Is there a gap in a weighted Motzkin chain?

Each site of an infinite chain has the states |0⟩, |u⟩, |d⟩, and H = Σhᵢ, where hᵢ acts on 2 consecutive sites as P₁ + P₂ + P₃ + P₄, with orthogonal projectors on
P₁: |0u⟩ − 3|u0⟩
P₂: |d0⟩ − 4|0d⟩
P₃: 2|00⟩ − |ud⟩
P₄: |du⟩
Bound Δ, the infimum of the positive spectrum over all finite defects and domain walls between zero-energy states.

All bounds are rounded outwards (lower ones down, upper ones up). The percentage width comes from the printed bounds.

The moves conserve the count N(u) − N(d). Up to period 3, the repeating patterns on which no term acts are u and d.

Upper bounds. H maps a finite defect in such patterns only to other shapes and positions of it, and any positive level among these is at least Δ (z is the Bloch phase per step, tried at ±1). A search of hundreds of defects for low levels gave these examples:
- …ddd uuu… cannot move. On it H = 1.
- …ddd 0 ddd… only hops, in steps of 1. On it 17H = 17 − 4z − 4z⁻¹. At z = 1 this is 9/17.
- …uuu 0 uuu… only hops, in steps of 1. On it 10H = 10 − 3z − 3z⁻¹. At z = 1 this is 2/5.
- …ddd 0 uuu… reaches more than 1000 shapes. Keeping 3, 10, 40, 200, 1000 of them, always adding the narrowest neighbour (widths up to 2, 6, 21, 101, 501), and minimizing ⟨H²⟩/⟨H⟩, which ignores zero modes, gives Δ ≤ 0.118, 0.08141, 0.08141, 0.08141, 0.08141.

On 3 sites, h₁+h₂ splits the strings on which it acts into connected classes:
000 0ud u0d ud0: [[272,−68,0,−68], [−68,51,−51,0], [0,−51,313,−40], [−68,0,−40,44]]/170, characteristic polynomial 4250x⁴ − 17000x³ + 19045x² − 4090x + 4, eigenvalues 0.000982, 0.278, 1.72, 2.00
00u 0u0 u00 uud udu: [[9,−3,0,0,−4], [−3,10,−3,0,0], [0,−3,17,−4,0], [0,0,−4,2,0], [−4,0,0,0,12]]/10, characteristic polynomial (x − 1)(2500x⁴ − 10000x³ + 12275x² − 4550x + 324), eigenvalues 0.0927, 0.484, 1, 1.52, …
00d 0d0 udd d00 dud: [[148,−20,−34,0,0], [−20,85,0,−20,0], [−34,0,17,0,0], [0,−20,0,73,−34], [0,0,0,−34,102]]/85, characteristic polynomial (x − 1)(7225x⁴ − 28900x³ + 35725x² − 13650x + 1024), eigenvalues 0.0984, 0.508, 1, 1.49, …
0uu u0u uu0: [[1,−3,0], [−3,10,−3], [0,−3,9]]/10, eigenvalues 0, 7/10, 13/10
0du d0u du0: [[330,−40,0], [−40,27,−51], [0,−51,323]]/170, characteristic polynomial (x − 2)(85x² − 170x + 13), eigenvalues (85 − 6√170)/85, (85 + 6√170)/85, 2
0dd d0d dd0: [[16,−4,0], [−4,17,−4], [0,−4,1]]/17, eigenvalues 0, 13/17, 21/17
duu (and 1 more with this spectrum): 1

Lower bounds. Let εₘ be the least nonzero level of m consecutive terms with open ends. Terms more than 1 apart commute, so their products are ≥ 0, and ‖h‖ ≤ 1. Squaring the block and adding its translates, as Knabe did, then gives Δ ≥ (mεₘ − 1)/(m − 1), which no length below makes positive. More flexibly, a semidefinite program makes Σᵢⱼhᵢhⱼ/(m − |i − j|) − γΣhᵢ/m + Y⊗1 − 1⊗Y ≥ 0 on the block, where Y acts on the excited states of m − 1 terms, within each class of strings that they connect. Over all translates Y cancels and only distant products are missing, so H² ≥ γH and Δ ≥ γ.
m | largest matrix | εₘ ≥ | in the class of | unknowns in Y | γ | seconds
2 | 5 | 0.000982 | 000 | 4 | fails (≈ −0.83) | 0.03
3 | 12 | 0.0758 | 000u | 54 | 0.00618 | 0.08
4 | 30 | 0.0800 | 0dddu | 371 | 0.0774 | 0.2
5 | 76 | 0.0800 | 0ddddu | 2625 | 0.08106 | 5
6 | 196 | 0.0800 | 0dddddu | – | not run | 0.2

What mattered at m = 4. Each version of that inequality is limited by a worst block state (uncertified), whose products at distance 0, 1, … add up to about the best γ, in units of its energy. With Y = 0 it has ≈0, <1, 50, 50% of its energy on successive terms, whereas Y forces equal shares.
version | % of its energy in the leading parts of h | products by distance | γ
Y = 0 | P₄: 51, P₁: 31, P₂: 18 | 1.000, −1.231, 0.007, 0.0001 | none
no products beyond distance 1 | P₃: 48, P₂: 27, P₁: 25, the rest: <1 | 1.000, −1.248 | none
full | P₄: 50, P₁: 33, P₂: 17, the rest: <1 | 1.0000, −0.9410, 0.0182, 0.0002 | 0.0774

So 0.08106 ≤ Δ ≤ 0.08141, a width of 0.43% of the upper bound.